A lower bound worked in full for HPOH with its H1–O–P–H2 dihedral at 120°, (3e, 3o)

The model geometry is planar Cs, with these bond lengths in Å: P–O 1.67; O–H1 0.96; P–H2 1.43. Angles: H1–O–P 109°, H2–P–O 94°. Dihedral: H1–O–P–H2 180°. From there the two halves turn rigidly about P–O, until the dihedral H1–O–P–H2 is 120°. H is the Coulomb Hamiltonian of 3 electrons in the 3 natural orbitals of a doublet CASSCF/cc-pVDZ solution, with 11 inner orbitals kept full.

Orbitals (main atomic weights):
1: σ(P–O); O 2p 65%, P 3p 26%
2: P 3p
3: σ*(P–O); P 3p 50%, O 2p 19%, non-valence 17%

With E_pq = Σ_σ a†_pσ a_qσ, and leaving out the constant energy of the nuclei and inner orbitals, H = Σ h_pq E_pq + ½ Σ (pq|rs)(E_pq E_rs − δ_qr E_ps). The integrals below, rounded to whole millihartrees (mEh), define this finite model, whose lower bounds say nothing about the continuum. Those not related to them by permutation symmetry are zero.
h₁₁ = −1756, h₂₂ = −1012, h₃₃ = −851, h₁₂ = 8, h₁₃ = 134, h₂₃ = −12
(11|11) = 700, (22|22) = 413, (33|33) = 670, (11|22) = 339, (11|33) = 662, (22|33) = 368
(12|12) = 8, (13|13) = 187, (23|23) = 17
(11|12) = −11, (11|13) = −165, (11|23) = 11, (12|13) = 11, (12|22) = 4, (12|23) = 7, (12|33) = −9, (13|22) = 37, (13|23) = −7, (13|33) = −143, (22|23) = −3, (23|33) = 10

Enclose its lowest doublet energy E by a trial state and a certificate short enough to check.

Energy bounds are rounded outwards (lower ones down, upper ones up), and floors on eigenvalues and the certificate's constant are rounded down. Gaps come from the printed energies.

The determinant Φ with occupations |210⟩ has E₀ = 2h₁₁ + h₂₂ + (11|11) + 2(11|22) − (12|12) = −3154. These orthogonal functions have its spin:
E₃₁²Φ/2, with coupling to Φ (13|13) = 187, lies −2h₁₁ + 2h₃₃ − (11|11) + (33|33) − 2(11|22) + 2(22|33) + (12|12) − (23|23) = 1829 above it
On Φ and these, H − E₀ has the lower triangle [0; 187, 1829]. The coefficients 1, −0.1 give E ≤ −3154 − 19.11/1.01 ≤ −3172.92. Full CI, which is numerically exact, gives E ≤ −3173.171, so the correlation energy E₀ − E is 19.171 mEh.

On 3 electrons, H is a sum over pairs of K = (h + h′)/2 + v, where h and h′ act on the pair's two electrons and v is their repulsion. A doublet has on average 1.5 singlet and 1.5 triplet pairs. Each costs at least K's lowest eigenvalue for its spin (the D condition). The normalized pair 11 has 2×(−1756)/2 + 700 = −1056.0, and 12 has (−1756 − 1012)/2 + 339 ± 8. Here are K's blocks, as rounded lower triangles, each with a floor on its eigenvalues that was proved by exact elimination.
Singlet 11, 12, 13, 22, 23, 33: [−1056.0; −9.9, −1037.0; −138.6, 16.0, −454.5; 8.0, 11.3, 9.9, −599.0; 15.6, 111.0, −12.0, −12.7, −546.5; 187.0, −9.9, −107.5, 17.0, 5.7, −181.0] ≥ −1116.0
Triplet 12, 13, 23: [−1053.0; −6.0, −828.5; −97.0, 2.0, −580.5] ≥ −1072.3
So E ≥ −1.5×1116.0 − 1.5×1072.3 ≥ −3282.5, a gap of 570% of the correlation energy.

Holes give the Q condition. The full shell has the Fock elements F₁₁ = −1756 + 700 + 2×339 − 8 + 2×662 − 187 = 751, F₂₂ = −1012 + 413 + 2×339 − 8 + 2×368 − 17 = 790, F₃₃ = −851 + 670 + 2×662 − 187 + 2×368 − 17 = 1675, F₁₂ = −10, F₁₃ = −107 and F₂₃ = 6, and the energy tr(h + F) = −403. Its 3 holes have −F for h and the same repulsion, and form 1.5 singlet and 1.5 triplet pairs.
Singlet 11, 12, 13, 22, 23, 33: [−51.0; −8.5, −423.5; −157.7, 19.0, −364.0; 8.0, 12.7, 9.9, −377.0; 15.6, 97.5, −11.0, −8.5, −847.5; 187.0, −9.9, −126.6, 17.0, 9.9, −1005.0] ≥ −1054.8
Triplet 12, 13, 23: [−439.5; −3.0, −738.0; −83.5, 3.0, −881.5] ≥ −896.8
So E ≥ −403 − 1.5×1054.8 − 1.5×896.8 = −3330.4, a gap of 820%.

Subtracting squares first does better. Let γ_pq = ⟨E_pq⟩ and Γ_pq,rs = Σ_στ ⟨a†_pσ a†_qτ a_sτ a_rσ⟩ = Γ_qp,sr = Γ_rs,pq in a real state, so that ⟨H⟩ = Σ h_pq γ_pq + ½ Σ (pr|qs) Γ_pq,rs. ‖B‖² is ⟨B†B⟩ summed over any spin components, P†_pq = a†_p↑a†_q↓ + a†_q↑a†_p↓ (one term if p = q), and σ_pq = a†_p σ a_q with Pauli's matrices.
s₁ = ‖P†₁₃ − 0.89P†₁₁ − 0.09P†₃₃ + 0.04P†₁₂‖² = 2.8034 − 1.7937γ₁₁ − 0.0016γ₂₂ − 1.0081γ₃₃ + 0.0712γ₁₂ + 1.96γ₁₃ − 0.08γ₂₃ + 0.39605Γ₁₁,₁₁ + 0.0016Γ₁₂,₁₂ + 0.0016Γ₁₂,₂₁ + Γ₁₃,₁₃ + Γ₁₃,₃₁ + 0.00405Γ₃₃,₃₃ − 0.0712Γ₁₁,₁₂ − 1.78Γ₁₁,₁₃ + 0.0801Γ₁₁,₃₃ + 0.08Γ₁₂,₁₃ + 0.08Γ₁₂,₃₁ − 0.0072Γ₁₂,₃₃ − 0.18Γ₁₃,₃₃
s₂ = ‖σ₁₃ − 0.1σ₃₁ − 0.02σ₂₂ − 0.01σ₂₁‖² = 0.0303γ₁₁ + 0.0012γ₂₂ + 3γ₃₃ + 0.0012γ₁₂ − 0.0002Γ₁₂,₁₂ − 0.0001Γ₁₂,₂₁ − 2.02Γ₁₃,₁₃ − 1.01Γ₁₃,₃₁ − 0.0012Γ₂₂,₂₂ + 0.06Γ₁₁,₂₃ + 0.6Γ₁₁,₃₃ − 0.004Γ₁₂,₁₃ − 0.0012Γ₁₂,₂₂ + 0.072Γ₁₂,₂₃ − 0.002Γ₁₂,₃₁ + 0.036Γ₁₂,₃₂
s₃ = ‖P†₁₁ + 0.9P†₁₃ + 0.11P†₃₃ − 0.09P†₁₂‖² = 2.6483 − 1.8181γ₁₁ − 0.0081γ₂₂ − 0.8221γ₃₃ + 0.18γ₁₂ − 1.998γ₁₃ + 0.162γ₂₃ + 0.5Γ₁₁,₁₁ + 0.0081Γ₁₂,₁₂ + 0.0081Γ₁₂,₂₁ + 0.81Γ₁₃,₁₃ + 0.81Γ₁₃,₃₁ + 0.00605Γ₃₃,₃₃ − 0.18Γ₁₁,₁₂ + 1.8Γ₁₁,₁₃ + 0.11Γ₁₁,₃₃ − 0.162Γ₁₂,₁₃ − 0.162Γ₁₂,₃₁ − 0.0198Γ₁₂,₃₃ + 0.198Γ₁₃,₃₃

In ⟨H⟩ − 243.5s₁ − 241.6s₂ − 35.9s₃, these coefficients change:
constant: −2.8034×243.5 − 2.6483×35.9 ≥ −777.71
γ₁₁: −1756 + 1.7937×243.5 − 0.0303×241.6 + 1.8181×35.9 ≈ −1261.28
γ₂₂: −1012 + 0.0016×243.5 − 0.0012×241.6 + 0.0081×35.9 ≈ −1011.61
γ₃₃: −851 + 1.0081×243.5 − 3×241.6 + 0.8221×35.9 ≈ −1300.81
γ₁₂: 16 − 0.0712×243.5 − 0.0012×241.6 − 0.18×35.9 ≈ −8.09
γ₁₃: 268 − 1.96×243.5 + 1.998×35.9 ≈ −137.53
γ₂₃: −24 + 0.08×243.5 − 0.162×35.9 ≈ −10.34
Γ₁₁,₁₁: 350 − 0.39605×243.5 − 0.5×35.9 ≈ 235.61
Γ₁₂,₁₂: 339 − 0.0016×243.5 + 0.0002×241.6 − 0.0081×35.9 ≈ 338.37
Γ₁₂,₂₁: 8 − 0.0016×243.5 + 0.0001×241.6 − 0.0081×35.9 ≈ 7.34
Γ₁₃,₁₃: 662 − 243.5 + 2.02×241.6 − 0.81×35.9 ≈ 877.45
Γ₁₃,₃₁: 187 − 243.5 + 1.01×241.6 − 0.81×35.9 ≈ 158.44
Γ₂₂,₂₂: 206.5 + 0.0012×241.6 ≈ 206.79
Γ₃₃,₃₃: 335 − 0.00405×243.5 − 0.00605×35.9 ≈ 333.8
Γ₁₁,₁₂: −22 + 0.0712×243.5 + 0.18×35.9 ≈ 1.8
Γ₁₁,₁₃: −330 + 1.78×243.5 − 1.8×35.9 = 38.81
Γ₁₁,₂₃: 22 − 0.06×241.6 ≈ 7.5
Γ₁₁,₃₃: 187 − 0.0801×243.5 − 0.6×241.6 − 0.11×35.9 ≈ 18.59
Γ₁₂,₁₃: 22 − 0.08×243.5 + 0.004×241.6 + 0.162×35.9 ≈ 9.3
Γ₁₂,₂₂: 8 + 0.0012×241.6 ≈ 8.29
Γ₁₂,₂₃: 14 − 0.072×241.6 ≈ −3.4
Γ₁₂,₃₁: 22 − 0.08×243.5 + 0.002×241.6 + 0.162×35.9 ≈ 8.82
Γ₁₂,₃₂: 74 − 0.036×241.6 ≈ 65.3
Γ₁₂,₃₃: −14 + 0.0072×243.5 + 0.0198×35.9 ≈ −11.54
Γ₁₃,₃₃: −286 + 0.18×243.5 − 0.198×35.9 ≈ −249.28
Sharing each, unrounded, among its equal moments gives new integrals, and a new K.
Singlet 11, 12, 13, 22, 23, 33: [−790.06; −1.59, −790.74; −21.18, 6.48, −245.16; 8.00, 3.00, 9.90, −598.03; 5.31, −3.43, −18.02, −7.90, −771.21; 18.59, −8.16, −224.89, 17.00, 10.49, −633.22] ≥ −793.40
Triplet 12, 13, 23: [−805.42; −2.34, −562.03; 0.03, −4.02, −805.21] ≥ −805.45
So E ≥ −777.71 − 1.5×793.40 − 1.5×805.45 ≥ −3175.99, a gap of 15%, and with the short trial state −3175.99 ≤ E ≤ −3172.92.

What each square buys, with the weights optimized afresh each time:
square | E ≥ with those up to it | E ≥ with all but it
s₁ | −3205.6 | −3279.7
s₂ | −3179.7 | −3197.4
s₃ | −3176.0 | −3179.7

A semidefinite program over all squares of aa, a†a† and a†a (DQG) certifies −3173.269 (a gap of 0.51%, in 0.04 s). Adding T1 and T2′, the sums of two squares of cubic operators whose three-electron terms cancel, gives −3173.172 (exact but for rounding).